Two-electron density-matrix bounds for H₃Te⁺ with Te–H at 3.3 Å, (8e, 7o)

The model geometry is C3v, with these bond lengths in Å: each Te–H 1.67. Angle: H1–Te–H2 91°. From there Te–H1, Te–H2 and Te–H3 are set to 3.3 Å, the pieces moving rigidly. H is the Coulomb Hamiltonian of 8 electrons in the 7 natural orbitals of a ¹A′ CASSCF/def2-SVP (core potential on Te) solution, with 9 inner orbitals (6 a′, 3 a″) kept full. This finite model is defined by its integrals in double precision, and its lower bounds say nothing about the continuum.

Orbitals (Cs labels; main atomic weights):
1 (a′): Te 5s
2 (a′): σ(Te–H1); Te 5p 55%, H1 1s 30%
3 (a″): σ(Te–H2, Te–H3); Te 5p 55%, H2/H3 1s 44%
4 (a′): σ(Te–H); Te 5p 54%, H 1s 45%
5 (a′): σ*(Te–H); H 1s 55%, Te 5p 44%
6 (a′): σ*(Te–H1); Te 5p 44%, H1 1s 36%
7 (a″): σ*(Te–H2, Te–H3); H2/H3 1s 54%, Te 5p 44%

The determinant Φ with occupations |2222000⟩ lies at −267.8476 hartree. E is H's lowest singlet eigenvalue, in millihartree (mEh) from there, and −E will be called the correlation energy. How closely does each positivity condition bound E, and what does it forbid?

Energy bounds are rounded outwards (lower ones down, upper ones up). The gaps and percentages that follow come from the printed numbers, and are rounded down where marked ≥.

⟨H⟩ is linear in the one- and two-electron density matrices (the moments), so its minimum under conditions that every state obeys is a lower bound, here certified in interval arithmetic. The minimizing moments are called the optimum. With annihilators a, occupations n = a†a and their total N, ⟨B†B⟩ ≥ 0 for any linear combination B of monomials aa (D), a†a† (Q) or a†a (G). For aaa (T1) or a†aa (T2), the three-electron terms cancel in ⟨B†B + BB†⟩ ≥ 0. The moments are spin-invariant, and obey the sum rules ⟨X(N − 8)⟩ = ⟨XS_z⟩ = 0 for X = 1 or a†a. So the 8 electrons form 10 singlet and 18 triplet pairs, and the 6 holes 6 and 9. The 365 distinct moments fill blocks of these sizes.
operators | A′ | A″
D, Q, spin 0 | 18 | 10
D, Q, spin 1 | 11 | 10
G, spin 0 | 29 | 20
G, spin 1 | 29 | 20
T1, spin 1/2 | 60 | 52
T1, spin 3/2 | 15 | 20
T2, spin 1/2 | 185 | 158
T2, spin 3/2 | 75 | 72

H couples Φ by V = 135 mEh to a function with occupations |2121110⟩ that lies Δ = 277 above it, so those two alone reach about Δ/2 − √(V² + Δ²/4) = −55. Full CI (260 ¹A′ functions) gives a state Ψ with the leading weights |2222000⟩ 0.197, |2121110⟩ 0.102, |2211101⟩ 0.102, |2112011⟩ 0.090, |2022020⟩ 0.077, |2202002⟩ 0.077 and occupations 2.000, 1.267, 1.267, 1.263, 0.737, 0.733, 0.733. With such a weight, Φ may lie well above the Hartree–Fock determinant, which would make relative gaps look smaller. Ψ proves E ≤ −372.741 and is numerically exact, so a lower bound's gap to that is its own slack. Among cheaper upper bounds, CISD (51 functions) gives −250, CISDT (134 functions) gives −262 and CISDTQ (222 functions) gives −359.0.

In the ladder, Pauli caps each spin orbital at one electron. An eigenvalue is the least value of a condition's mean square over B with coefficients of norm 1, and the last column has those below −10⁻⁵ of the next two conditions, at each optimum.
conditions | E ≥ | gap | gap over −E | seconds | eigenvalues
D | −2512 | 2139.259 | 574% | 0.03 | Q −2.6, G −8.2
D+Pauli | −1955 | 1582.259 | 424% | 0.03 | Q −0.99, G −4.2
DQ | −807 | 434.259 | 117% | 0.04 | G −2.0, T1 −0.50
DG | −409.7 | 36.959 | 9.9% | 0.06 | Q −0.18, T1 −0.082
DQG | −378.23 | 5.489 | 1.5% | 0.1 | T1 −0.063, T2 −0.11
DQG+T1 | −374.123 | 1.382 | 0.37% | 0.2 | T2 −0.033
DQG+T2 | −373.028 | 0.287 | 0.077% | 1.1 | T1 −0.00007
DQG+T1+T2 | −372.992 | 0.251 | 0.067% | 1.2 | –

D alone lets orbital 1 [Te 5s] hold 3.61 electrons, and Pauli closes 26% of the D gap.

The D+Pauli optimum violates Q, for example on orbital 1 [Te 5s]. For B = a†₁↑a†₁↓, B†B = (1−n₁↑)(1−n₁↓) = 1 − n₁↑ − n₁↓ + n₁↑n₁↓ has the rounded mean 0.000 in Ψ, but −0.970 in that optimum. In all, Q closes 73% of the D+Pauli gap. Imposing this inequality alone gives E ≥ −1799, or 14% of the gain from Q.

The DQ optimum violates G, for example on orbitals 2 [σ(Te–H1)] and 6 [σ*(Te–H1)]. For B = a†₂↑a₆↑, B†B = (1−n₂↑)n₆↑ = n₆↑ − n₂↑n₆↑ has the mean 0.270 in Ψ, but −0.500 in that optimum. In all, G closes 99% of the DQ gap. Imposing this inequality alone gains next to nothing. All of G on these 2 orbitals gains next to nothing.

The DG optimum violates Q, for example on orbitals 1 [Te 5s], 2 [σ(Te–H1)] and 6 [σ*(Te–H1)]. Take B₁ = a†₆↑a†₆↓, B₂ = a†₂↑a†₂↓ and B₃ = a†₁↑a†₁↓.
rounded mean of | Ψ | DG
B₁†B₁ = (1−n₆↑)(1−n₆↓) = 1 − n₆↑ − n₆↓ + n₆↑n₆↓ | 0.489 | 0.542
B₂†B₂ = (1−n₂↑)(1−n₂↓) = 1 − n₂↑ − n₂↓ + n₂↑n₂↓ | 0.222 | 0.183
B₃†B₃ = (1−n₁↑)(1−n₁↓) = 1 − n₁↑ − n₁↓ + n₁↑n₁↓ | 0.000 | 0.028
B₁†B₂ = a₆↓a₆↑a†₂↑a†₂↓ = a†₂↑a†₂↓a₆↓a₆↑ | −0.327 | −0.325
B₁†B₃ = a₆↓a₆↑a†₁↑a†₁↓ = a†₁↑a†₁↓a₆↓a₆↑ | −0.004 | −0.090
B₂†B₃ = a₂↓a₂↑a†₁↑a†₁↓ = a†₁↑a†₁↓a₂↓a₂↑ | 0.003 | −0.019
For B = B₁ + B₂ + B₃, the last column gives ⟨B†B⟩ = 0.542 + 0.183 + 0.028 − 2×0.325 − 2×0.090 − 2×0.019 = −0.115, against 0.055 in Ψ. In all, Q closes 85% of the DG gap. Imposing this 3×3 block alone gives E ≥ −409.3, or 1.3% of the gain from Q. All of Q on these 3 orbitals gives E ≥ −402.1, or 24% of that gain.

The DQG optimum violates T1, for example on orbitals 3 [σ(Te–H2, Te–H3)], 4 [σ(Te–H)] and 7 [σ*(Te–H2, Te–H3)]. Take B₁ = a₇↑a₄↓a₄↑ and B₂ = a₇↑a₃↓a₃↑ (braces are anticommutators).
rounded mean of | Ψ | DQG
{B₁†, B₁} = n₄↑n₄↓n₇↑ + (1−n₄↑)(1−n₄↓)(1−n₇↑) = 1 − n₄↑ − n₄↓ − n₇↑ + n₄↑n₄↓ + n₄↑n₇↑ + n₄↓n₇↑ | 0.290 | 0.224
{B₂†, B₂} = n₃↑n₃↓n₇↑ + (1−n₃↑)(1−n₃↓)(1−n₇↑) | 0.003 | 0.000
{B₁†, B₂} = [n₇↑ + (1−n₇↑)]a†₄↑a†₄↓a₃↓a₃↑ = a†₄↑a†₄↓a₃↓a₃↑ | 0.016 | 0.071
In the last column B₂ has a mean square of about zero, which by Cauchy–Schwarz leaves no room for such a cross term. For B = B₁ − 3B₂, ⟨B†B + BB†⟩ = 0.224 + 9×0.000 − 6×0.071 = −0.202, against 0.221 in Ψ. In all, T1 closes 75% of the DQG gap. Imposing this 2×2 block alone gives E ≥ −378.05, or 4.4% of the gain from T1. All of T1 on these 3 orbitals gives E ≥ −377.96, or 6.6% of that gain.

The DQG optimum violates T2, for example on orbitals 2 [σ(Te–H1)], 5 [σ*(Te–H)], 6 [σ*(Te–H1)] and 7 [σ*(Te–H2, Te–H3)]. Take B₁ = a†₆↓a₅↑a₂↓, B₂ = a†₇↓a₇↑a₂↓ and B₃ = a†₅↓a₆↑a₂↓.
rounded mean of | Ψ | DQG
{B₁†, B₁} = n₂↓n₅↑(1−n₆↓) + (1−n₂↓)(1−n₅↑)n₆↓ = n₆↓ + n₂↓n₅↑ − n₂↓n₆↓ − n₅↑n₆↓ | 0.340 | 0.270
{B₂†, B₂} = n₂↓n₇↑(1−n₇↓) + (1−n₂↓)(1−n₇↑)n₇↓ | 0.185 | 0.125
{B₃†, B₃} = n₂↓(1−n₅↓)n₆↑ + (1−n₂↓)n₅↓(1−n₆↑) | 0.044 | 0.013
{B₁†, B₂} = [n₂↓ + (1−n₂↓)]a†₅↑a†₇↓a₇↑a₆↓ = a†₅↑a†₇↓a₇↑a₆↓ | 0.011 | 0.048
{B₁†, B₃} = −[n₂↓ + (1−n₂↓)]a†₅↑a†₅↓a₆↓a₆↑ = −a†₅↑a†₅↓a₆↓a₆↑ | −0.016 | −0.071
{B₂†, B₃} = [n₂↓ + (1−n₂↓)]a†₅↓a†₇↑a₇↓a₆↑ = a†₅↓a†₇↑a₇↓a₆↑ | 0.011 | 0.048
For B = B₁ − B₂ + 2B₃, the last column gives ⟨B†B + BB†⟩ = 0.270 + 0.125 + 4×0.013 − 2×0.048 − 4×0.071 − 4×0.048 = −0.125, against 0.571 in Ψ. In all, T2 closes 95% of the DQG gap. Imposing this 3×3 block alone gives E ≥ −377.99, or 4.6% of the gain from T2. All of T2 on these 4 orbitals gives E ≥ −376.85, or 27% of that gain.

The DQG+T1 optimum violates T2, for example on orbitals 1 [Te 5s] and 5 [σ*(Te–H)]. For B = a†₁↓a₅↑a₁↑, {B†, B} = n₁↑(1−n₁↓)n₅↑ + (1−n₁↑)n₁↓(1−n₅↑) = n₁↓ − n₁↑n₁↓ + n₁↑n₅↑ − n₁↓n₅↑ has the mean 0.00006 in Ψ, but −0.00004 in that optimum. In all, T2 closes 82% of the DQG+T1 gap. Imposing this inequality alone gains next to nothing. All of T2 on these 2 orbitals gains next to nothing.

The optima's moments, here and above, are uncertified. In this selection, n with no arrow counts both spins, and S is an orbital's spin.
rounded mean of | Ψ | DQG+T1+T2 | DQG+T1 | DQG | DQ
n₁ | 2.000 | 1.999 | 1.999 | 1.999 | 1.880
n₂, n₃ | 1.267 | 1.270 | 1.285 | 1.326 | 1.000
n₄ | 1.263 | 1.266 | 1.280 | 1.322 | 1.066
n₅ | 0.737 | 0.734 | 0.721 | 0.678 | 1.054
n₆, n₇ | 0.733 | 0.731 | 0.715 | 0.674 | 1.000
a†₆↑a†₆↓a₂↓a₂↑ | −0.327 | −0.328 | −0.343 | −0.349 | −0.250
a†₅↑a†₅↓a₄↓a₄↑ | −0.318 | −0.319 | −0.336 | −0.314 | 0.000
a†₆↑a†₆↓a₄↓a₄↑ | −0.019 | −0.020 | −0.017 | −0.080 | 0.000
S₂·S₄ | −0.086 | −0.087 | −0.081 | −0.108 | −0.002
S₄·S₅ | 0.074 | 0.074 | 0.063 | 0.072 | 0.660

So −372.992 ≤ E ≤ −372.741. CISD provably holds at least 250/378.23 ≥ 66.0% of the correlation energy by DQG, and 250/372.992 ≥ 67.0% by DQG+T1+T2.